Order of two Bloch levels at k = (0, 1, 1/2) in a base-centred orthorhombic lattice with space group Cccm

A particle in the infinite continuum has H = −∇² + V, with

V = 5 C₁ − 4 C₂
C₁ = sin x sin y cos z
C₂ = cos x cos y cos 2z

The coordinates are the phases bᵢ·r of the conventional cell's reciprocal basis, so ∇² = ∂x² + 0.75∂y² + 1.25∂z², with energies in units of ħ²b₁²/2m. Reciprocal vectors G = (h, j, l) have integer entries with h + j even, and |G|² = h² + 0.75j² + 1.25l².

At Bloch vector k = (0, 1, 1/2), sector A is even under (x, y, z) → (−x, −y, −z) and (x, y, −z). Sector B is even under (−x, −y, −z), and odd under (x, y, −z). Bound their lowest levels, E_A and E_B, and Δ = E_B − E_A.

Bounds are rounded outwards (lower ones down, upper ones up). Percentages and bounds on Δ come from the printed numbers.

Term by term V ≥ −(5×1 + 4×1) = −9, and subdividing the cell proves V ≥ v = −5.01.

Sector A has symmetrized waves of kinetic energy 1.0625, 1.3125, 3.5625, …, of which 16 are needed.

function | kinetic energy t | mean square
f₁ = cos y cos(z/2) | 1.0625 | 1/4
f₂ = cos x cos(3z/2) | 3.8125 | 1/4
f₃ = cos(x + 2y) cos(z/2) | 4.3125 | 1/4
f₄ = cos(x − 2y) cos(z/2) | 4.3125 | 1/4
f₅ = cos(2x + y) cos(z/2) | 5.0625 | 1/4
f₆ = cos(2x − y) cos(z/2) | 5.0625 | 1/4
f₇ = cos(x + 2y) cos(3z/2) | 6.8125 | 1/4
f₈ = cos(x − 2y) cos(3z/2) | 6.8125 | 1/4
f₉ = cos x cos(5z/2) | 8.8125 | 1/4
f₁₀ = cos(x + 2y) cos(5z/2) | 11.8125 | 1/4
f₁₁ = cos(x − 2y) cos(5z/2) | 11.8125 | 1/4
f₁₂ = cos(2x + y) cos(5z/2) | 12.5625 | 1/4
f₁₃ = cos(2x − y) cos(5z/2) | 12.5625 | 1/4
f₁₄ = cos y cos(7z/2) | 16.0625 | 1/4
f₁₅ = cos(2x + y) cos(7z/2) | 20.0625 | 1/4
f₁₆ = cos(2x − y) cos(7z/2) | 20.0625 | 1/4

C₁f₁ = −(1/8) f₃ + (1/8) f₄ − (1/8) f₇ + (1/8) f₈
C₂f₁ = (1/4) f₂ + (1/8) f₇ + (1/8) f₈ + (1/4) f₉ + (1/8) f₁₀ + (1/8) f₁₁
Vf₁ = −f₂ − 0.625 f₃ + 0.625 f₄ − 1.125 f₇ + 0.125 f₈ − f₉ − 0.5 f₁₀ − 0.5 f₁₁
C₁f₂ = −(1/8) f₅ + (1/8) f₆ − (1/8) f₁₂ + (1/8) f₁₃
C₂f₂ = (1/4) f₁ + (1/8) f₅ + (1/8) f₆ + (1/4) f₁₄ + (1/8) f₁₅ + (1/8) f₁₆
Vf₂ = −f₁ − 1.125 f₅ + 0.125 f₆ − 0.625 f₁₂ + 0.625 f₁₃ − f₁₄ − 0.5 f₁₅ − 0.5 f₁₆

So f₁ has energy θ = 1.0625, and squared couplings (after normalization) w₂ = 1² = 1, w₃ = 0.625² = 0.390625, w₄ = 0.625² = 0.390625, w₇ = 1.125² = 1.265625, w₈ = 0.125² = 0.015625, w₉ = 1² = 1, w₁₀ = 0.5² = 0.25 and w₁₁ = 0.5² = 0.25. Orthogonal to f₁ and f₂, H ≥ t + v ≥ 1.3125 − 5.01 = −3.6975. So E = −3.7 is a lower bound if the Schur complement of H − E on f₁ and f₂ is nonnegative. Each other function lowers that by at most the product of its couplings over t + v − E, which leaves 1/4 × [[a, b], [b, c]], with
a = 4.7625 − 0.78125/3.0025 − 1.28125/5.5025 − 1/7.5025 − 0.5/10.5025 ≥ 4.088
c = 7.5125 − 1.28125/3.7525 − 0.78125/11.2525 − 1/14.7525 − 0.5/18.7525 ≥ 7.007
b = −1
As a > 0 and ac ≥ b², E_A ≥ −3.7. From above, f₁ + u f₂ has energy (1.0625 − 2 u + 3.8125 u²)/(1 + u²), and u = 0.33 gives E_A ≤ 0.74.

Sector B starts at t = 1.0625, 1.3125, 3.5625, …, of which 16 are needed.

function | t | mean square
g₁ = sin y sin(z/2) | 1.0625 | 1/4
g₂ = sin x sin(z/2) | 1.3125 | 1/4
g₃ = sin y sin(3z/2) | 3.5625 | 1/4
g₄ = sin x sin(3z/2) | 3.8125 | 1/4
g₅ = sin(x + 2y) sin(z/2) | 4.3125 | 1/4
g₆ = sin(x − 2y) sin(z/2) | 4.3125 | 1/4
g₇ = sin(2x + y) sin(z/2) | 5.0625 | 1/4
g₈ = sin(2x − y) sin(z/2) | 5.0625 | 1/4
g₉ = sin(x + 2y) sin(3z/2) | 6.8125 | 1/4
g₁₀ = sin(x − 2y) sin(3z/2) | 6.8125 | 1/4
g₁₁ = sin(2x + y) sin(3z/2) | 7.5625 | 1/4
g₁₂ = sin(2x − y) sin(3z/2) | 7.5625 | 1/4
g₁₃ = sin(x + 2y) sin(5z/2) | 11.8125 | 1/4
g₁₄ = sin(x − 2y) sin(5z/2) | 11.8125 | 1/4
g₁₅ = sin(2x + y) sin(5z/2) | 12.5625 | 1/4
g₁₆ = sin(2x − y) sin(5z/2) | 12.5625 | 1/4

C₁g₁ = −(1/4) g₂ + (1/4) g₄ + (1/8) g₅ + (1/8) g₆ − (1/8) g₉ − (1/8) g₁₀
C₂g₁ = −(1/8) g₉ + (1/8) g₁₀ + (1/8) g₁₃ − (1/8) g₁₄
Vg₁ = −1.25 g₂ + 1.25 g₄ + 0.625 g₅ + 0.625 g₆ − 0.125 g₉ − 1.125 g₁₀ − 0.5 g₁₃ + 0.5 g₁₄
C₁g₂ = −(1/4) g₁ + (1/4) g₃ + (1/8) g₇ − (1/8) g₈ − (1/8) g₁₁ + (1/8) g₁₂
C₂g₂ = −(1/8) g₁₁ − (1/8) g₁₂ + (1/8) g₁₅ + (1/8) g₁₆
Vg₂ = −1.25 g₁ + 1.25 g₃ + 0.625 g₇ − 0.625 g₈ − 0.125 g₁₁ + 1.125 g₁₂ − 0.5 g₁₅ − 0.5 g₁₆

Here θ = 1.0625, and w₂ = 1.25² = 1.5625, w₄ = 1.25² = 1.5625, w₅ = 0.625² = 0.390625, w₆ = 0.625² = 0.390625, w₉ = 0.125² = 0.015625, w₁₀ = 1.125² = 1.265625, w₁₃ = 0.5² = 0.25 and w₁₄ = 0.5² = 0.25. Keeping g₁ and g₂, with E = −2.35 below 3.5625 − 5.01:
a = 3.4125 − 1.5625/1.1525 − 0.78125/1.6525 − 1.28125/4.1525 − 0.5/9.1525 ≥ 1.22
c = 3.6625 − 1.5625/0.9025 − 0.78125/2.4025 − 1.28125/4.9025 − 0.5/9.9025 ≥ 1.294
b = −1.25
As a > 0 and ac ≥ b², E_B ≥ −2.35. From above, g₁ + u g₂ has energy (1.0625 − 2.5 u + 1.3125 u²)/(1 + u²), and u = 0.9 gives E_B ≤ −0.06.

So far −3.09 ≤ Δ ≤ 3.64, which leaves the order open. Now let P project on a sector's n functions of least kinetic energy, listed above or not. Ritz's upper bound ignores the rest. Schur's lower bound keeps the couplings to them, but lowers V to −5.01 among them. Aronszajn's lowers W = V + 5.01 ≥ 0 to WP(PWP)⁻¹PW, and also bounds the second level, which Temple's inequality needs.

sector | n | Ritz (upper) | Schur | Aronszajn | Temple | (upper − best lower)/splitting | time
A | 1 | 1.07 | −3.70 | −3.70 | no bound | 449% | 4 ms
A | 3 | 0.94 | −1.86 | −1.49 | no bound | 229% | 4 ms
A | 8 | 0.48 | −0.36 | −0.24 | no bound | 68% | 4 ms
A | 19 | 0.170 | 0.069 | 0.076 | −3.278 | 8.9% | 5 ms
A | 42 | 0.1120 | 0.1030 | 0.1034 | −0.3299 | 0.81% | 8 ms
A | 95 | 0.10515 | 0.10498 | 0.10499 | 0.09032 | 0.015% | 22 ms
A | 210 | 0.1050109 | 0.1050078 | 0.1050079 | 0.1045603 | 0.00028% | 86 ms
B | 1 | 1.07 | −4.08 | −3.72 | no bound | 451% | 4 ms
B | 3 | −0.26 | −2.21 | −1.78 | no bound | 143% | 4 ms
B | 8 | −0.71 | −1.19 | −1.12 | −1.98 | 39% | 4 ms
B | 19 | −0.908 | −0.980 | −0.974 | −1.192 | 6.2% | 6 ms
B | 42 | −0.9530 | −0.9572 | −0.9570 | −0.9838 | 0.38% | 10 ms
B | 95 | −0.956281 | −0.956351 | −0.956350 | −0.957239 | 0.0065% | 25 ms
B | 210 | −0.95634147 | −0.95634178 | −0.95634178 | −0.95634877 | 2.9×10⁻⁵% | 0.1 s

Hence −1.06135268 ≤ Δ ≤ −1.06134937, and B is lower. Among all the levels at this k (uncertified), E_A is shared by bands 3 and 4 and E_B is shared by bands 1 and 2.

First-order perturbation theory gives Δ = 0, missing the splitting. Second order gives 1.0625 − 1/2.75 − 0.78125/3.25 − 1.28125/5.75 − 1/7.75 − 0.5/10.75 ≈ 0.060 for A, which is provably too low, by about 4.2% of |Δ|. For B it gives 1.0625 − 1.5625/0.25 − 1.5625/2.75 − 0.78125/3.25 − 1.28125/5.75 − 0.5/10.75 ≈ −6.265, which is provably too low, by about 500% of |Δ|.

Against E_A ≈ 0.105, at n = 8 the Ritz value, 0.477, is 0.372 too high and the Schur bound, −0.360, is 0.465 too low. The omitted part of the state has mean kinetic energy 8.2 and mean potential −1.0 (uncertified), where the bound assumes −5.01. Giving every omitted function the least of their kinetic energies, 6.8125, makes the Schur bound −0.698, which multiplies its error by 1.7. Using the floor −9 instead makes the Schur bound −2.637, which multiplies its error by 5.9.